Classical Heisenberg spins on the square lattice, with J₁, J₂, J₄, J₅ and J₆

The infinite square lattice consists of the integer points (x, y), with metric R² = x² + y². Each site has a classical unit vector S in three dimensions, and H = Σ J Sᵢ·Sⱼ, counting each pair once, with couplings labelled by symmetry class.

class | R² | example | pairs per site
1 | 1 | (0,0) to (1,0) | 2
2 | 2 | (0,0) to (1,1) | 2
4 | 5 | (0,0) to (2,1) | 4
5 | 8 | (0,0) to (2,2) | 2
6 | 9 | (0,0) to (3,0) | 2

Bound the ground-state energy per site, E₀, for (J₁, J₂, J₄, J₅, J₆) = (4, 2, 1, −1, −1), (20, 10, 1, 4, 2), (5, 3, −1, −1, −1) and (3, 2, 1, 1, −1).

Decimal bounds are rounded outwards (lower ones down, upper ones up). Gaps come from the printed bounds.

The Luttinger–Tisza method relaxes |S| = 1 on every site to ⟨|S|²⟩ = 1 on average. The energy is then a quadratic form in Fourier modes, so E₀ ≥ min λ(k), where λ is Λ = ½ Σ J e^(ik·r), summed over the separations r. Here k·r = ux + vy.
Λ = J₁(cos u + cos v) + 2J₂ cos u cos v + 2J₄(cos 2u cos v + cos u cos 2v) + 2J₅ cos 2u cos 2v + J₆(cos 3u + cos 3v)

Symmetric points of the zone give:
k₁ = (0°, 0°): 2J₁ + 2J₂ + 4J₄ + 2J₅ + 2J₆
k₂ = (180°, 0°): 2J₅ − 2J₂
k₃ = (180°, 180°): 2J₂ + 2J₅ − 2J₁ − 4J₄ − 2J₆

For (4, 2, 1, −1, −1), in terms of each class's mean C = ⟨Sᵢ·Sⱼ⟩, the energy per site is E = 8C₁ + 4C₂ + 4C₄ − 2C₅ − 2C₆ ≥ −20. A squared sum of the spins a, b, c, … of a cluster is never negative, and averaging it over the cluster's symmetry images constrains these means. Brackets give the classes of its pairs. Elaborate squares can do better than simple ones, but are listed only where they match the best bound from λ.
On the 4-site cluster a (−1,−1), b (0,0), c (1,0), d (0,1) [bc, bd in class 1; ab, cd in 2; ac, ad in 4], ⟨|a + b + c + d|²⟩ = 4 + 4C₁ + 4C₂ + 4C₄, so L₁ = 1 + C₁ + C₂ + C₄ ≥ 0.
On the square a (0,0), b (1,0), c (0,1), d (1,1) [ab, ac, bd, cd in 1; ad, bc in 2], ⟨|a + b + c + d|²⟩ = 4 + 8C₁ + 4C₂, so L₂ = 1 + 2C₁ + C₂ ≥ 0.
On a (−2,0), b (0,0), c (1,0), d (0,2) [bc in 1; ab, bd in a further class 3, with R² = 4; cd in 4; ad in 5; ac in 6], ⟨|b + c + d − a|²⟩ = 4 + 2C₁ + 2C₄ − 2C₅ − 2C₆, so L₃ = 2 + C₁ + C₄ − C₅ − C₆ ≥ 0. So E + 8 = 2L₁ + 2L₂ + 2L₃ ≥ 0.
In floating point, λ = 12, −6, −8 at the symmetric points. The least found is −8, at k₃.
Collinear spins at azimuth k·r on the site at r, with k = (180°, 180°), all at polar angle 90° (as whenever none is given), have C = (−1, 1, −1, 1, −1) and E = −8. So E₀ = −8. Relative to the size of the upper bound, the gaps were 150% (bonds) and 0 (squares). The lower bound used only ⟨|S|²⟩ = 1, so it holds for every mode. The uniform mode has eigenvalue 12, so at magnetization M, E ≥ −8 + 20M², and a field h ≥ 40, which adds −hM, saturates the spins.

For (20, 10, 1, 4, 2), E = 40C₁ + 20C₂ + 4C₄ + 8C₅ + 4C₆ ≥ −76.
On a (−1,0), b (2,0), c (0,2), d (1,2) [cd in 1; ac, bd in 4; ad, bc in 5; ab in 6], ⟨|a + b + c + d|²⟩ = 4 + 2C₁ + 4C₄ + 4C₅ + 2C₆, so L₄ = 2 + C₁ + 2C₄ + 2C₅ + C₆ ≥ 0.
On (0,0), (1,1), (2,2) [ab, bc in 2; ac in 5], L₅ = ⟨|a + b + c|²⟩ = 3 + 4C₂ + 2C₅ ≥ 0.
On a (0,0), b (1,0), c (0,1), d (2,2) [ab, ac in 1; bc in 2; bd, cd in 4; ad in 5], L₆ = ⟨|a − b − c + 2d|²⟩ = 7 − 4C₁ + 2C₂ − 8C₄ + 4C₅ ≥ 0.
On (0,0), (3,0), (1,2) [ac in 4; bc in 5; ab in 6], ⟨|a + 2b + c|²⟩ = 6 + 2C₄ + 4C₅ + 4C₆, so L₇ = 3 + C₄ + 2C₅ + 2C₆ ≥ 0. So E + 745/26 = (249/13)L₂ + (36/13)L₄ + (1/13)L₅ + (7/26)L₆ + (8/13)L₇ ≥ 0.
Here λ = 76, −12, −20 at the symmetric points. A numerical search suggests the line k = (180°, q). Along it, with t = cos q, λ = 8t³ + 12t² − 4t − 28, which is least at t = 0.1455. The least found is −28.3033, at k = (180°, 81.6°). A grid of N steps along each reciprocal period misses at most B(2π/N)²/8, where B sums bounds on Λ's second derivatives in those phases. With B = 200, the grids N = 8, 64, 8192 (refined only where needed, in interval arithmetic) have the least λ = −28, −28.2692, −28.3033, and so prove E₀ ≥ −43.5, −28.52, −28.3034.
Coplanar spins with k = (180°, 81.6°) have C = (−0.42696, −0.14608, 0.55170, −0.95732, −0.71289) and E ≤ −28.3033. So −28.3034 ≤ E₀ ≤ −28.3033. The gaps were 169% (bonds), 1.2% (squares) and 0.00035% (Luttinger–Tisza, all from the grid and rounding).

For (5, 3, −1, −1, −1), E = 10C₁ + 6C₂ − 4C₄ − 2C₅ − 2C₆ ≥ −24.
On a (0,−1), b (−2,0), c (0,0), d (1,0), e (0,1) [ac, cd, ce in 1; ad, de in 2; ae, bc in 3; ab, be in 4; bd in 6], ⟨|a − b + c + 2d + e|²⟩ = 8 + 8C₁ + 8C₂ − 4C₄ − 4C₆, so L₈ = 2 + 2C₁ + 2C₂ − C₄ − C₆ ≥ 0.
On a (0,0), b (1,0), c (0,1), d (1,1), e (2,2) [ab, ac, bd, cd in 1; ad, bc, de in 2; be, ce in 4; ae in 5], ⟨|2a + b + c + d − e|²⟩ = 8 + 12C₁ + 4C₂ − 4C₄ − 4C₅, so L₉ = 2 + 3C₁ + C₂ − C₄ − C₅ ≥ 0. So E + 8 = 2L₈ + 2L₉ ≥ 0.
Here λ = 8, −8, 0 at the symmetric points. The least found is −8, at k₂.
Collinear spins with k = (180°, 0°) have C = (0, −1, 0, 1, 0) and E = −8. So E₀ = −8. The gaps were 200% (bonds) and 0 (squares).

For (3, 2, 1, 1, −1), E = 6C₁ + 4C₂ + 4C₄ + 2C₅ − 2C₆ ≥ −18.
On a (−2,0), b (1,0), c (0,1), d (0,2) [cd in 1; bc in 2; ac, bd in 4; ad in 5; ab in 6], L₁₀ = ⟨|2a − b + c + d|²⟩ = 7 + 2C₁ − 2C₂ + 2C₄ + 4C₅ − 4C₆ ≥ 0.
On a (1,0), b (2,0), c (0,1), d (1,1), e (0,2) [ab, ad, cd, ce in 1; ac, bd, de in 2; ae, bc in 4; be in 5], L₁₁ = ⟨|a + b + c + d + e|²⟩ = 5 + 8C₁ + 6C₂ + 4C₄ + 2C₅ ≥ 0.
On a (0,−2), b (−2,0), c (1,0), d (0,1) [cd in 2; ac, bd in 4; ab in 5; ad, bc in 6], ⟨|b + d − a − c|²⟩ = 4 − 2C₂ + 4C₄ − 2C₅ − 4C₆, so L₁₂ = 2 − C₂ + 2C₄ − C₅ − 2C₆ ≥ 0.
On the sites of L₉, ⟨|a + b + c + d + 2e|²⟩ = 8 + 8C₁ + 8C₂ + 8C₄ + 4C₅, so L₁₃ = 2 + 2C₁ + 2C₂ + 2C₄ + C₅ ≥ 0. So E + 177/28 = (1/7)L₁₀ + (17/28)L₁₁ + (3/14)L₁₂ + (3/7)L₁₃ + (1 − C₆) ≥ 0.
Here λ = 14, −2, −2 at the symmetric points. A numerical search suggests the line k = (q, 0). Along it, with t = cos q, λ = −4t³ + 8t² + 12t − 2, which is least at t = −0.5352. The least found is −5.5177, at k = (122.4°, 0°). With B = 68, the grids N = 8, 64, 8192 have the least λ = −5.0711, −5.5117, −5.51768, and so prove E₀ ≥ −10.4, −5.594, −5.5177.
Coplanar spins with k = (122.4°, 0°) have C = (0.2321, −0.5358, −0.4808, −0.4258, 0.9961) and E ≤ −5.5176. So −5.5177 ≤ E₀ ≤ −5.5176. The gaps were 226% (bonds), 15% (squares) and 0.0018% (Luttinger–Tisza, all from the grid and rounding).